H in a magnetic field of 2 and in a cavity of radius 4, odd in z: a short moment bootstrap, with its complete proof

An electron moves at distance r from a charge 1 fixed at the origin, and at distance ρ from the z axis. A magnetic field of strength 2 is parallel to z. In the symmetric gauge, and with spin left out, it adds 2²/8 times the squared distance from the axis. A hard wall confines it to r ≤ 4. E is the lowest level with angular momentum 0 about the z axis that is odd in z. In atomic units
  H = −∇²/2 + V, with V = ρ²/2 − 1/r.
A large variational calculation gives a computed E, which guides the searches but is not used in the proofs. The task is to bound E from both sides without a basis set, by a proof that can be checked by hand.

The configurations are 0 ≤ ρ ≤ r ≤ 4. The lowest state is unique and has no nodes beyond those that its symmetry forces, so it is χ times a function of r and ρ, where χ = z. As ∇²χ = 0, ∇²(χf) = χΔf, where Δf = ∇²f + 2∇χ·∇f/χ. Then
  |∇r|² = 1, |∇ρ|² = 1, ∇r·∇ρ = ρ/r, Δr = 4/r, Δρ = 1/ρ.

Let ψ be the lowest state, ⟨X⟩ the mean of X with weight |ψ|², and g = ∇ ln(ψ/χ). For any function f, ⟨f(H − E)⟩ = 0, which after integrating by parts reads
  ⟨f|g|²/2 + f(V − E) − Δf/4⟩ = 0.
For any vector field Y, integrating by parts gives
  ⟨Y·g + div Y/2⟩ = 0,
where div includes the weight |χ|², so that div(h∇v) = ∇h·∇v + hΔv. Here Y and ∇f must stay bounded near the charges, have no jumps, and grow at most like a power, so that no boundary term is left. The bootstrap keeps a few of these identities, forgets that they come from a wave function, and allows any probability distribution of the configuration and of g that satisfies them. The bound is the lowest energy of any allowed distribution. An identity that this distribution already satisfies can't improve it alone. One that it violates may not either, if other distributions tie with it. To prove a bound, add the identities with multipliers, so that f and Y become sums. Completing the square in g gives
  ⟨f(V − E) − Δf/4 + div Y/2 − |Y|²/(2f)⟩ ≤ 0, provided that f ≥ 0.
So if the function in these brackets is nowhere negative with E₀ in place of E, then (E − E₀)⟨f⟩ ≥ 0, and E ≥ E₀. “Proved” means that this was verified rigorously for all configurations by Bernstein subdivision. Proved bounds are rounded outwards. Limits are for ε → 0⁺, and a vanishing probability can still add to a mean that is large there. The distributions are rounded, so they meet even the kept identities only to within about 3% of their terms.

Each round scans a list of 10 simple identities for single additions, taking each f with its matching Y. It also looks for groups, by adding all the identities up to some degree and, if they gain, dropping the least useful in turn. It sets aside additions that gain too little, are numerically doubtful, or would bring more than 6 new identities or 10 in all. Of the rest it keeps the one with the largest estimate of ln(old gap/new gap)/(n + 1), even if another has a better bound. Here n is the number of identities added, and the gap is to the computed E. Any other additions shown are picked afterwards, and only if their bounds are worse and don't nearly tie. The tests on the distributions also come afterwards, and play no part in the choice.

Start with (1) and (2):
  (1) f = 1: ⟨|g|²⟩/2 + ⟨ρ²⟩/2 − ⟨1/r⟩ − E = 0.
  (2) Y = ∇r: ⟨∇r·g⟩ + 2⟨1/r⟩ = 0.
With f = 1 and Y = 0.5∇r, E ≥ −0.13 is proved.
The allowed distribution with the lowest energy is about this one (computed), which no wave function has:
  probability 1 at r = 4, ρ = 0 (at the wall, along the axis), with g = −0.5∇r

Round 1. Some of the candidate identities, tested on this distribution with E = −0.13:
  (3) Y = ρ∇ρ: ⟨ρ∇ρ·g⟩ + 1 = 0.
    Here the left side is 0 + 1.00 ≈ 1.00.
  (4) Y = rρ∇ρ: ⟨rρ∇ρ·g⟩ + ⟨r⟩ + ⟨ρ²/r⟩/2 = 0.
    Here the left side is 0 + 4.00 + 0 ≈ 4.00.
  (5) f = r: ⟨r|g|²⟩/2 − ⟨1/r⟩ − 1 + ⟨rρ²⟩/2 − E⟨r⟩ = 0.
    Here the left side is 0.50 − 0.25 − 1.00 + 0 + 0.52 ≈ −0.23.
  (6) Y = r∇r: ⟨r∇r·g⟩ + 5/2 = 0.
    Here the left side is −2.00 + 2.50 ≈ 0.50.
Adding identities to those kept so far would give (computed):
  (3): E ≥ 0.56
  (4): E ≥ 0.41
  (5) and (6): E ≥ −0.01
Keep (3). With f = 1 and Y = 0.66∇r + 0.7ρ∇ρ, E ≥ 0.55 is proved.
The allowed distribution with the lowest energy is about this one (computed), which no wave function has:
  probability 0.54 at r = 1.23, ρ = 1.23 (perpendicular to the axis), with g = −0.66∇r − 0.861∇ρ
  probability 0.46 at r = 4, ρ = 0 (at the wall, along the axis), with g = −0.66∇r

Round 2. Some of the candidate identities, tested on this distribution with E = 0.55:
  (4) as above.
    Here the left side is −1.24 + 2.50 + 0.33 ≈ 1.59.
  (7) Y = r²∇r: ⟨r²∇r·g⟩ + 3⟨r⟩ = 0.
    Here the left side is −6.10 + 7.51 ≈ 1.41.
  (5) as above.
    Here the left side is 1.17 − 0.55 − 1.00 + 0.50 − 1.38 ≈ −1.26.
Adding identities to those kept so far would give (computed):
  (4): E ≥ 0.655
  (7): E ≥ 0.575
  (5): E ≥ 0.662
Keep (5). With f = 1 − 0.07r and Y = 0.58∇r + 0.59ρ∇ρ, E ≥ 0.659 is proved.
The allowed distribution with the lowest energy is about this one (computed), which no wave function has:
  probability 0.649 at r = 2.9, ρ = 0 (along the axis), with g = −0.728∇r
  probability 0.32 at r = 1.13, ρ = 1.13 (perpendicular to the axis), with g = −0.63∇r − 0.724∇ρ
  probability 0.031 at r = 4, ρ = 4 (at the wall, perpendicular to the axis), with g = −0.81∇r − 3.28∇ρ

Round 3. Some of the candidate identities, tested on this distribution with E = 0.659:
  (6) as above.
    Here the left side is −2.37 + 2.50 ≈ 0.13.
  (4) as above.
    Here the left side is −2.58 + 2.37 + 0.24 ≈ 0.03.
  (7) as above.
    Here the left side is −6.56 + 7.10 ≈ 0.54.
  (8) f = ρ²: ⟨ρ²|g|²⟩/2 − 1 − ⟨ρ²/r⟩ + ⟨ρ⁴⟩/2 − E⟨ρ²⟩ = 0.
    Here the left side is 4.52 − 1.00 − 0.49 + 4.23 − 0.60 ≈ 6.66.
  (9) Y = ρ²∇r: ⟨ρ²∇r·g⟩ + 3⟨ρ²/r⟩ = 0.
    Here the left side is −2.58 + 1.46 ≈ −1.12.
Adding identities to those kept so far would give (computed):
  (4) and (6): E ≥ 0.692
  (6): no gain (meaning under about 1% of what is left to gain)
  (7): no gain
  (8) and (9): E ≥ 0.680
  (4): no gain
Keep (4) and (6). The optimum is near f = 1 + 0.679r and Y = (0.84 + 0.549r)∇r + (0.35ρ + 0.692rρ)∇ρ.
One more round was tried, but did not end in a better proved bound. The best bound proved along the way, by Bernstein subdivision, is E ≥ 0.69, with f = 1 + 0.687r and Y = (0.85 + 0.55r)∇r + (0.346ρ + 0.7rρ)∇ρ.

For a short proof, settle for E₀ = 0.68. Try larger and larger scales for the multipliers, rounding them to whole numbers one at a time and optimizing the rest again. The shortest proof found has f = 100 + 68r and Y = (84 + 55r)∇r + (35ρ + 69rρ)∇ρ. Then
  Δf = 272/r
  div Y = 336/r + 345 + 138r + 69ρ²/r
  |Y|² = (84 + 55r)² + (35ρ + 69rρ)² + 2ρ(35ρ + 69rρ)(84 + 55r)/r
  U = f(V − E₀) − Δf/4 + div Y/2 = 36.5 + 22.76r + 34.5ρ²/r + 50ρ² + 34rρ²
No term of f is negative, so it remains to show that 2fU ≥ |Y|². Multiply by D = 25r, which is positive:
  2DU = 1825r + 1138r² + 1725ρ² + 2500rρ² + 1700r²ρ²
  D|Y|² = 176400r + 231000r² + 147000ρ² + 75625r³ + 416675rρ² + 310500r²ρ² + 119025r³ρ²
  N = D(2fU − |Y|²) = 6100r + 6900r² + 25500ρ² + 1759r³ − 49375rρ² + 29500r²ρ² − 3425r³ρ²
Put r = 4v and ρ = 4vw, with 0 ≤ v ≤ 1 and 0 ≤ w ≤ 1. Then
  N = 24400v + 110400v² + 112576v³ + 408000v²w² − 3160000v³w² + 7552000v⁴w² − 3507200v⁵w²
Rounding each coefficient down gives N ≥ 2000Q, where
  Q = vQ₁
  Q₁ = 12 + 55v + 55v² + 200vw² − 1600v²w² + 3750v³w² − 1800v⁴w² = 72vw²(1 − v)(2 − 5v)² + 2(2 − 5v)² + 88v(1 − w²) + 4 + 7v + 5v² + 128v²w² + 510v³w²
In the final forms, every term is a product of squares and of factors that are nonnegative in the allowed ranges, so N ≥ 0 everywhere, and E ≥ 0.68.

For an upper bound, try ψ = χP, with P equal to (16 − r²) times a polynomial. With the parameters optimized (computed), a constant polynomial gives 1.748. Add up to three more terms, one at a time, for as long as each closes at least 5% of the gap to the computed E and leaves the working short.
For the first of them, eight candidates are tried. The best, and a few of those that do clearly worse, would give:
  ρ²: 1.112
  ρ⁴: 1.366
  r⁴: 1.392
  rρ²: 1.192
Keep ρ².
The other seven are tried for the next term, and are listed in the same way:
  r⁴: 1.104
  ρ⁴: 0.942
  r²: 1.070
Keep ρ⁴.
The other six are tried for the next term, and are listed in the same way:
  r³: 0.919
  rρ²: 0.941
  r: 0.888
Keep r.

Take S = 0 and P = (108 − 16r − 15ρ² + ρ⁴)(16 − r²). By the variational principle E ≤ ⟨WP² + |∇P|²/2⟩/⟨P²⟩, where ⟨X⟩ is now the mean of X with weight |χ|². Here
  W = V + ΔS/2 − |∇S|²/2 = ρ²/2 − 1/r
  P² = 2985984 − 884736r − 307712r² − 829440ρ² + 110592r³ + 122880rρ² + 3472r⁴ + 103680r²ρ² + 112896ρ⁴ − 3456r⁵ − 15360r³ρ² − 8192rρ⁴ + 256r⁶ − 3240r⁴ρ² − 14112r²ρ⁴ − 7680ρ⁶ + 480r⁵ρ² + 1024r³ρ⁴ + 441r⁴ρ⁴ + 960r²ρ⁶ + 256ρ⁸ − 32r⁵ρ⁴ − 30r⁴ρ⁶ − 32r²ρ⁸ + r⁴ρ⁸
  |∇P|²/2 = 32768 + 55296r + 122880ρ²/r + 11040r² + 218880ρ² − 10368r³ − 38400rρ² − 16384ρ⁴/r + 1152r⁴ − 27360r²ρ² − 58944ρ⁴ + 2880r³ρ² + 4608rρ⁴ + 450r⁴ρ² + 6486r²ρ⁴ + 4928ρ⁶ − 288r³ρ⁴ − 120r⁴ρ⁴ − 496r²ρ⁶ − 128ρ⁸ + 8r⁴ρ⁶ + 10r²ρ⁸
Averaged over directions with weight |χ|², ρ² → 2r²/5, ρ⁴ → 8r⁴/35, ρ⁶ → 16r⁶/105, ρ⁸ → 128r⁸/1155 and ρ¹⁰ → 256r¹⁰/3003. The radial integral has the weight r⁴, with r from 0 to 4. Every integrand is then a polynomial.
With the exact means, ⟨P²⟩ ≈ 62160 and ⟨WP² + |∇P|²/2⟩ ≈ 55280, which proves E ≤ 0.890.

Together, 0.68 ≤ E ≤ 0.890, a window of 0.21.